Moment hierarchy for the transverse-field Ising antiferromagnet on the triangle-decorated hexagonal close-packed lattice, J = (1, 1, 1, 1), h = 2

Spins 1/2 with Pauli matrices X, Y, Z sit on the infinite hexagonal close-packed lattice with an extra site joined to both ends of every bond. Its 3D cell has 14 sites (A1, A2, B1 to B6, C1 to C6), and A1(1,0,0) is A1 shifted by (1,0,0) cells. Each cell's 36 bonds form four symmetry classes:
class 1, J₁ = 1: A1–A1(1,0,0), A1–A1(0,1,0), A1–A1(1,1,0), A2–A2(1,0,0), A2–A2(0,1,0), A2–A2(1,1,0) (original bonds, making sheets)
class 2, J₂ = 1: A1–B1, A1–B1(1,1,0), A1–B5, A1–B5(1,0,0), A1–B6, A1–B6(0,−1,0), A2–B2, A2–B2(0,−1,0), A2–B3, A2–B3(−1,0,0), A2–B4, A2–B4(−1,−1,0) (making sheets)
class 3, J₃ = 1: A1–A2, A1–A2(−1,0,0), A1–A2(0,1,0), A1–A2(0,0,−1), A1–A2(−1,0,−1), A1–A2(0,1,−1) (original bonds, making a connected net)
class 4, J₄ = 1: A1–C1(−1,0,−1), A1–C2, A1–C3(0,1,−1), A1–C4(0,0,−1), A1–C5(−1,0,0), A1–C6, A2–C1, A2–C2(0,−1,0), A2–C3, A2–C4, A2–C5, A2–C6 (making a connected net)
H = Σ J ZᵢZⱼ − h Σ Xᵢ counts each bond once, with h = 2. Bound the ground-state energy per site, e.

Bounds and proved ranges are rounded outwards (lower ends down, upper ends up). Gaps and percentages come from the printed numbers.

Let z₁, z₂, z₃, z₄ be the means of ⟨ZZ⟩ over each class and x(A), x(B), x(C) those of ⟨X⟩ over each letter's sites. Then e = (3/7)z₁ + (6/7)z₂ + (3/7)z₃ + (6/7)z₄ − (2/7)x(A) − (6/7)x(B) − (6/7)x(C). Squares give a first bound. Products are symmetrized, so that anticommuting strings cancel, and a string outside H is bounded by ±1.
Call A1 site 0 and A1(1,0,0), A1(−1,0,0), A1(0,1,0), A1(0,−1,0), A1(1,1,0), A1(−1,−1,0), B1, B5, B6, B5(1,0,0), B6(0,−1,0), B1(1,1,0), A2, A2(−1,0,0), A2(0,1,0), A2(0,0,−1), A2(−1,0,−1), A2(0,1,−1), C2, C6, C4(0,0,−1), C5(−1,0,0), C1(−1,0,−1), C3(0,1,−1) sites 1 to 24, with T₁ = Z₀Z₁+Z₀Z₂+Z₀Z₃+Z₀Z₄+Z₀Z₅+Z₀Z₆, T₂ = Z₀Z₇+Z₀Z₈+Z₀Z₉+Z₀Z₁₀+Z₀Z₁₁+Z₀Z₁₂, T₃ = Z₀Z₁₃+Z₀Z₁₄+Z₀Z₁₅+Z₀Z₁₆+Z₀Z₁₇+Z₀Z₁₈, T₄ = Z₀Z₁₉+Z₀Z₂₀+Z₀Z₂₁+Z₀Z₂₂+Z₀Z₂₃+Z₀Z₂₄ and T₅ = X₀. For V = −1.4 − 0.1 T₁ − 0.1 T₃ + T₅,
  0 ≤ V² = 1.96 + 0.28 T₁ + 0.28 T₃ − 2.8 T₅ + 0.01 T₁² + 0.02 T₁T₃ − 0.2 T₁T₅ + 0.01 T₃² − 0.2 T₃T₅ + T₅².
On average T₁ = 6z₁, T₃ = 6z₃, T₅ = x(A), T₁² ≤ 24 + 12z₁, T₁T₃ ≤ 24 + 12z₃, T₁T₅ = 0, T₃² ≤ 24 + 12z₁, T₃T₅ = 0 and T₅² = 1, so 1.92 z₁ + 1.92 z₃ − 2.8 x(A) ≥ −3.92.
Call B1 site 0 and A1, A1(−1,−1,0) sites 1 to 2, with T₁ = Z₀Z₁+Z₀Z₂ and T₂ = X₀. For V = −1.1 − 0.5 T₁ + T₂,
  0 ≤ V² = 1.21 + 1.1 T₁ − 2.2 T₂ + 0.25 T₁² − T₁T₂ + T₂².
On average T₁ = 2z₂, T₂ = x(B), T₁² = 2 + 2z₁, T₁T₂ = 0 and T₂² = 1, so 0.5 z₁ + 2.2 z₂ − 2.2 x(B) ≥ −2.71.
Call C1 site 0 and A2, A1(1,0,1) sites 1 to 2, with T₁ = Z₀Z₁+Z₀Z₂ and T₂ = X₀. For V = −1.1 − 0.5 T₁ + T₂,
  0 ≤ V² = 1.21 + 1.1 T₁ − 2.2 T₂ + 0.25 T₁² − T₁T₂ + T₂².
On average T₁ = 2z₄, T₂ = x(C), T₁² = 2 + 2z₃, T₁T₂ = 0 and T₂² = 1, so 0.5 z₃ + 2.2 z₄ − 2.2 x(C) ≥ −2.71.
Multiplying by 5/49, 30/77 and 30/77 and adding gives e ≥ −2.51169 + R, with the remainder R = 0.03785 z₁ + 0.03785 z₃ (rounded away from zero). Since z₁ ≥ −1 and z₃ ≥ −1, R ≥ −0.0757. So e ≥ −2.5874.

Any state bounds e from above. These repeat a unit along the given cell vectors, perhaps with commuting or disjoint gates on top, so that interval arithmetic can evaluate them on the infinite lattice.
optimized unit | repeated by | e ≤
28 unentangled spins | (1,2,0) (1,0,0) (0,0,1) | −2.2783
28 spins with 72 commuting gates exp(−iθSᶻSᶻ), one a bond, in local axes | (1,2,0) (1,0,0) (0,0,1) | −2.2871
one 16-site and twelve 1-site clusters | (1,2,0) (1,0,0) (0,0,1) | −2.2812
one 16-site and twelve 1-site clusters joined by three 4-site gates | (1,2,0) (1,0,0) (0,0,1) | −2.2832

The matrix ⟨P†Q⟩ over any list of operators is positive semidefinite in every state. A ground state averaged over symmetries keeps its energy, so entries can be equated under translations and 24 point operations, and many vanish or coincide by spin symmetries and time reversal. Optimizing over the remaining entries, or moments, is a semidefinite program, whose dual certificate is verified in interval arithmetic. Lists are centred on A1, B1 and C1, with 1 included, and reach is the sum of an operator's sites' distances from the centre, in bonds. For example, with A1, A1(1,0,0), B1, A2 as sites 0 to 3, the matrix's real part includes
P \ Q | Z₀ | Z₁ | Z₂ | Z₃ | iY₀
Z₀ | 1 | z₁ | z₂ | z₃ | x(A)
Z₁ | z₁ | 1 | ⟨Z₁Z₂⟩ | z₃ | 0
Z₂ | z₂ | ⟨Z₁Z₂⟩ | 1 | ⟨Z₂Z₃⟩ | 0
Z₃ | z₃ | z₃ | ⟨Z₂Z₃⟩ | 1 | 0
iY₀ | x(A) | 0 | 0 | 0 | 1

rung | operators added (how many at each centre) | moments | e ≥ | relative gap to −2.2871 | seconds
1 | X, Y, Z to reach 1 (75+9+9); H's own bond strings to reach 1 (24+2+2) | 161 | −2.3656 | 3.4% | <0.1
2 | H's own bond strings to reach 2 (60+3+3) | 337 | −2.3656 | 3.4% | 0.1
3 | other Pauli strings on bonds to reach 1 (192+16+16) | 651 | −2.3229 | 1.6% | 0.8
4 | other Pauli strings on bonds to reach 2 (480+24+24) | 2987 | −2.3194 | 1.4% | 11

Starting from rung 3's −2.3229, each group of operators is either dropped or extended by one shell, and the extensions' gains were used to choose rung 4:
operators | e ≥ if dropped | next reach (how many) | moments | e ≥ if extended
X, Y, Z | −2.3258 | not run | – | –
H's own bond strings | −2.3395 | 3 (276+47+47) | 2684 | −2.3220
other Pauli strings on bonds | −2.3656 | 2 (480+24+24) | 2987 | −2.3194
Dropping other Pauli strings on bonds costs most, 0.0427 or 119% of that rung's gap. Of the extensions that were run, that of other Pauli strings on bonds gains most, 0.0035 or 9.8% of that rung's gap.

Rung 4 raises the −2.5874 worked out above to −2.3194, with a separate certificate that isn't printed. So −2.3194 ≤ e ≤ −2.2871, which is 0.0088 to 0.0411 below the unentangled state's −2.2783. Minimizing and maximizing a mean under rung 3 and e ≤ −2.2871 bounds it too.
symmetry-averaged mean | rung 4, uncertified | best trial state | proved range
z₁ | −0.242 | −0.287 | −0.334 to 0.064
z₂ | −0.229 | −0.221 | −0.378 to −0.103
z₃ | −0.240 | −0.287 | not run
z₄ | −0.230 | −0.221 | not run
x(A) | 0.519 | 0.354 | not run
x(B) | 0.916 | 0.911 | not run
x(C) | 0.916 | 0.911 | 0.789 to 0.985
ZZ on A1–B2 (2 steps) | 0.178 | not run | −0.123 to 0.462
ZZ on A1–C5 (2 steps) | 0.179 | not run | 0.016 to 0.310

At other values of h, rung 3 and a state with commuting gates, its repeating unit and angles chosen afresh for each row, give these bounds, beside some of the rung's uncertified means:
h | e ≥ | e ≤ | relative gap | x(A) | x(B) | x(C) | ZZ on A1–B2
0.5 | −1.1689 | −1.1630 | 0.51% | 0.21 | 0.74 | 0.74 | 0.31
1 | −1.5201 | −1.5068 | 0.88% | 0.30 | 0.81 | 0.81 | 0.28
1.5 | −1.9065 | −1.8834 | 1.2% | 0.40 | 0.87 | 0.87 | 0.23
2.5 | −2.7628 | −2.7139 | 1.8% | 0.63 | 0.94 | 0.94 | 0.14
3 | −3.2197 | −3.1619 | 1.8% | 0.72 | 0.96 | 0.96 | 0.11
4 | −4.1642 | −4.1230 | 1.0% | 0.83 | 0.98 | 0.98 | 0.06